A sum of squares for free fermions on a graph of eight sites and ten bonds

The c are fermion operators, and n = c†c. There are N particles. Enclose the lowest eigenvalue E₀ of
  H = −4n₃ − n₄ − 4n₅ − 4n₇ − (c†₁c₂ + c†₁c₃ + c†₂c₄ + c†₃c₄ + 3c†₃c₅ + c†₄c₆ + c†₄c₇ + 3c†₅c₇ + c†₆c₈ + c†₇c₈ + h.c.); N = 2

Bounds are rounded outwards (lower ones down, upper ones up). Unless stated otherwise, percentages come from the rounded numbers as printed.

The aim is to write the energy as a constant plus squares A†A, whose means cannot be negative. H is unchanged by complex conjugation and the site permutation (1 8)(2 6)(3 7). Average the ground state over the group that these generate, and write ≃ between operators that then have equal means. Then H ≃ −8n₃ − n₄ − 4n₅ − 4c†₁c₂ − 4c†₁c₃ − 4c†₂c₄ − 4c†₃c₄ − 12c†₃c₅. Take
  A₁ = 8c₁ − 12c₂ − 3c₃ + 8c₄ + 4c₅ − 3c₇
    A₁†A₁ = 64n₁ + 144n₂ + 9n₃ + 64n₄ + 16n₅ + 9n₇ − (96c†₁c₂ + 24c†₁c₃ − 64c†₁c₄ − 32c†₁c₅ + 24c†₁c₇ − 36c†₂c₃ + 96c†₂c₄ + 48c†₂c₅ − 36c†₂c₇ + 24c†₃c₄ + 12c†₃c₅ − 9c†₃c₇ − 32c†₄c₅ + 24c†₄c₇ + 12c†₅c₇ + h.c.) ≃ 64n₁ + 144n₂ + 18n₃ + 64n₄ + 16n₅ − 192c†₁c₂ − 48c†₁c₃ + 128c†₁c₄ + 64c†₁c₅ − 48c†₁c₇ + 72c†₂c₃ − 192c†₂c₄ − 96c†₂c₅ + 72c†₂c₇ − 96c†₃c₄ − 48c†₃c₅ + 18c†₃c₇ + 64c†₄c₅
  A₂ = 7c₁ − c₃ − 2c₄ + c₇
    A₂†A₂ = 49n₁ + n₃ + 4n₄ + n₇ − (7c†₁c₃ + 14c†₁c₄ − 7c†₁c₇ − 2c†₃c₄ + c†₃c₇ + 2c†₄c₇ + h.c.) ≃ 49n₁ + 2n₃ + 4n₄ − 14c†₁c₃ − 28c†₁c₄ + 14c†₁c₇ − 2c†₃c₇
  A₃ = 4c₂ − 3c₃ + 4c₅ − 3c₇
    A₃†A₃ = 16n₂ + 9n₃ + 16n₅ + 9n₇ − (12c†₂c₃ − 16c†₂c₅ + 12c†₂c₇ + 12c†₃c₅ − 9c†₃c₇ + 12c†₅c₇ + h.c.) ≃ 16n₂ + 18n₃ + 16n₅ − 24c†₂c₃ + 32c†₂c₅ − 24c†₂c₇ − 48c†₃c₅ + 18c†₃c₇
  A₄ = c†₃ + c†₄ + 4c†₅ + 5c†₇ + c†₈
    A₄†A₄ = 44 − n₃ − n₄ − 16n₅ − 25n₇ − n₈ − (c†₃c₄ + 4c†₃c₅ + 5c†₃c₇ + c†₃c₈ + 4c†₄c₅ + 5c†₄c₇ + c†₄c₈ + 20c†₅c₇ + 4c†₅c₈ + 5c†₇c₈ + h.c.) ≃ 44 − n₁ − 26n₃ − n₄ − 16n₅ − 10c†₁c₃ − 2c†₁c₄ − 8c†₁c₅ − 2c†₁c₇ − 12c†₃c₄ − 48c†₃c₅ − 10c†₃c₇ − 8c†₄c₅
  (Σn − 2) ≃ −2 + 2n₁ + 2n₂ + 2n₃ + n₄ + n₅, whose mean is 0
Let W = A₁†A₁ + 4A₂†A₂ + 3A₃†A₃ + 8A₄†A₄ − 128(Σn − 2), and compare it with the energy term by term:
operator | coefficient in W | in 48H
c†₁c₂ | −192 | −192
c†₁c₃ | −48 + 4·(−14) + 8·(−10) = −184 | −192
c†₂c₄ | −192 | −192
c†₃c₄ | −96 + 8·(−12) = −192 | −192
c†₃c₅ | −48 + 3·(−48) + 8·(−48) = −576 | −576
n₃ | 18 + 4·2 + 3·18 + 8·(−26) − 128·2 = −384 | −384
n₄ | 64 + 4·4 + 8·(−1) − 128 = −56 | −48
n₅ | 16 + 3·16 + 8·(−16) − 128 = −192 | −192
n₁ | 64 + 4·49 + 8·(−1) − 128·2 = −4 | 0
c†₁c₄ | 128 + 4·(−28) + 8·(−2) = 0 | 0
c†₁c₅ | 64 + 8·(−8) = 0 | 0
c†₁c₇ | −48 + 4·14 + 8·(−2) = −8 | 0
n₂ | 144 + 3·16 − 128·2 = −64 | 0
c†₂c₃ | 72 + 3·(−24) = 0 | 0
c†₂c₅ | −96 + 3·32 = 0 | 0
c†₂c₇ | 72 + 3·(−24) = 0 | 0
c†₃c₇ | 18 + 4·(−2) + 3·18 + 8·(−10) = −16 | 0
c†₄c₅ | 64 + 8·(−8) = 0 | 0
1 | 8·44 − 128·(−2) = 608 | 0
So 48H ≃ W − 608 + 4n₁ + 64n₂ + 8n₄ − 8c†₁c₃ + 8c†₁c₇ + 16c†₃c₇. As ⟨W⟩ ≥ 0 and products of n's have means in [0, 1] and the other terms in [−½, ½], E₀ ≥ (−608 − 4 − 4 − 8)/48 = −13.

For an upper bound, take the product (unnormalized; a ket lists its sites' occupations, and its own creation operators stand in the order of those sites):
  |00⟩ on sites 1 and 2
  |110000⟩ + 5|101000⟩ + 7|100010⟩ + |100001⟩ + |010010⟩ + 5|001010⟩ + |001001⟩ on sites 3, 4, 5, 6, 7 and 8, with ⟨c†₃c₄⟩ = ⟨c†₄c₇⟩ = 7/103, ⟨c†₃c₅⟩ = 36/103, ⟨c†₄c₆⟩ = ⟨c†₆c₈⟩ = 0, ⟨c†₅c₇⟩ = 35/103, ⟨c†₇c₈⟩ = 12/103, ⟨n₃⟩ = 76/103, ⟨n₄⟩ = 2/103, ⟨n₅⟩ = 51/103, ⟨n₇⟩ = 75/103
The blocks are created one after another. Between two of them, hopping has mean 0, and densities are independent. This gives −4·(7/103) − 6·(36/103) − 6·(35/103) − 2·(12/103) = −478/103 from the hopping and −4·(76/103) − 2/103 − 4·(51/103) − 4·(75/103) = −810/103 from the site terms. So ⟨H⟩ = −1288/103 ≤ −12.5048.

Hence −13 ≤ E₀ ≤ −12.5048, a gap of 11% of the energy that the trial state gains by hopping (4.641). Numerically (uncertified) E₀ ≈ −12.6993, so the lower bound has 61% of the slack. Of the unrounded lower bound's slack in the ground state, in shares rounded to add up, the squares in turn hold 13%, 2%, 1%, 7%, and the leftover terms 77%.